The best order of 5 unequal parallel dipoles in a linear harmonic trap

5 classical particles move on the x axis: 3 of kind A (moment q = 1, trap energy 0.5x²) and 2 of kind B (moment q = 4, trap energy 2x² − 0.8x). A pair at distance r adds qq′/r³. Find the order in the ground state, and enclose its energy E₀.

Bounds, including the cost of other orders, are rounded outwards (lower ones down, upper ones up), and the closest rival's energy down and its slack up. Percentages come from the printed bounds.

In a fixed order each pair energy is convex in x′ − x, so it lies above its tangent at trial positions, a constant force 3qq′/r⁴. The particles then decouple. With G the net force on one from the others and the linear term, minimizing kx²/2 − Gx, where k = q, gives E ≥ E_trial − Σ (kx − G)²/(2k) for that whole order. Take AABBA at −2.78, −1.72, −0.4, 1.25, 2.72. For each later particle, a row gives the distance, the pair energy and the force on that particle.
A₁ | 1.06, 0.8396, 2.376 | 2.38, 0.2967, 0.374 | 4.03, 0.0611, 0.045 | 5.5, 0.006, 0.003
A₂ | 1.32, 1.7392, 3.953 | 2.97, 0.1527, 0.154 | 4.44, 0.0114, 0.008
B₃ | 1.65, 3.5618, 6.476 | 3.12, 0.1317, 0.127
B₄ | 1.47, 1.2592, 2.57
particle | G | kx | slack
A₁ | −2.798 | −2.78 | 0.00016
A₂ | −1.739 | −1.72 | 0.00018
B₃ | −1.476 | −1.6 | 0.0019
B₄ | 4.905 | 5 | 0.0011
A₅ | 2.708 | 2.72 | 7.2×10⁻⁵
The rows' pair energies sum to 1.2034 + 1.9033 + 3.6935 + 1.2592, and the trap adds 11.8076. The minimum for AABBA is therefore in [19.8635, 19.8671].

trial for AABBA | lower | upper | gap/E₀
equal spacing 1.4 from −3, matched to the equilibrium | 6 | 22 | 81%
equilibrium rounded to 0.1 | 19.42 | 19.91 | 2.5%
equilibrium rounded to 0.01 | 19.8635 | 19.8671 | 0.018%
equilibrium rounded to 0.001 | 19.86660 | 19.86671 | 0.00055%

The closest rival, ABBAA, taken at −2.45, −0.94, 0.7, 1.99, 3.03, has the unbalanced forces 0.009, 0.022, 0.017, −0.051, −0.007, so it can't go below its energy less its slack, 20.737 − 0.002 = 20.735. Certifying all 10 orders at their equilibria, in interval arithmetic, took 0.02 s.
rank | order | spacings | E, at least
1 | AABBA | 1.06, 1.32, 1.64, 1.47 | 19.86670
2 | ABBAA | 1.51, 1.64, 1.29, 1.04 | 20.736
3 | AAABB | 1.03, 0.92, 1.23, 1.67 | 20.98
4 | ABABA | 1.49, 1.19, 1.20, 1.45 | 21.32
5 | AABAB | 1.05, 1.31, 1.19, 1.22 | 21.50
6 | BABAA | 1.21, 1.19, 1.27, 1.03 | 23.25
7 | ABAAB | 1.48, 1.15, 0.84, 1.19 | 23.51
8 | BBAAA | 1.65, 1.20, 0.90, 1.01 | 23.59
9 | BAABA | 1.17, 0.83, 1.16, 1.44 | 24.41
10 | BAAAB | 1.15, 0.81, 0.81, 1.17 | 26.86
The first equilibrium's energy is at most 19.86671. So 19.86670 ≤ E₀ ≤ 19.86671, and the ground state is AABBA. Any other order costs at least 0.86 more, about 4.3% of E₀.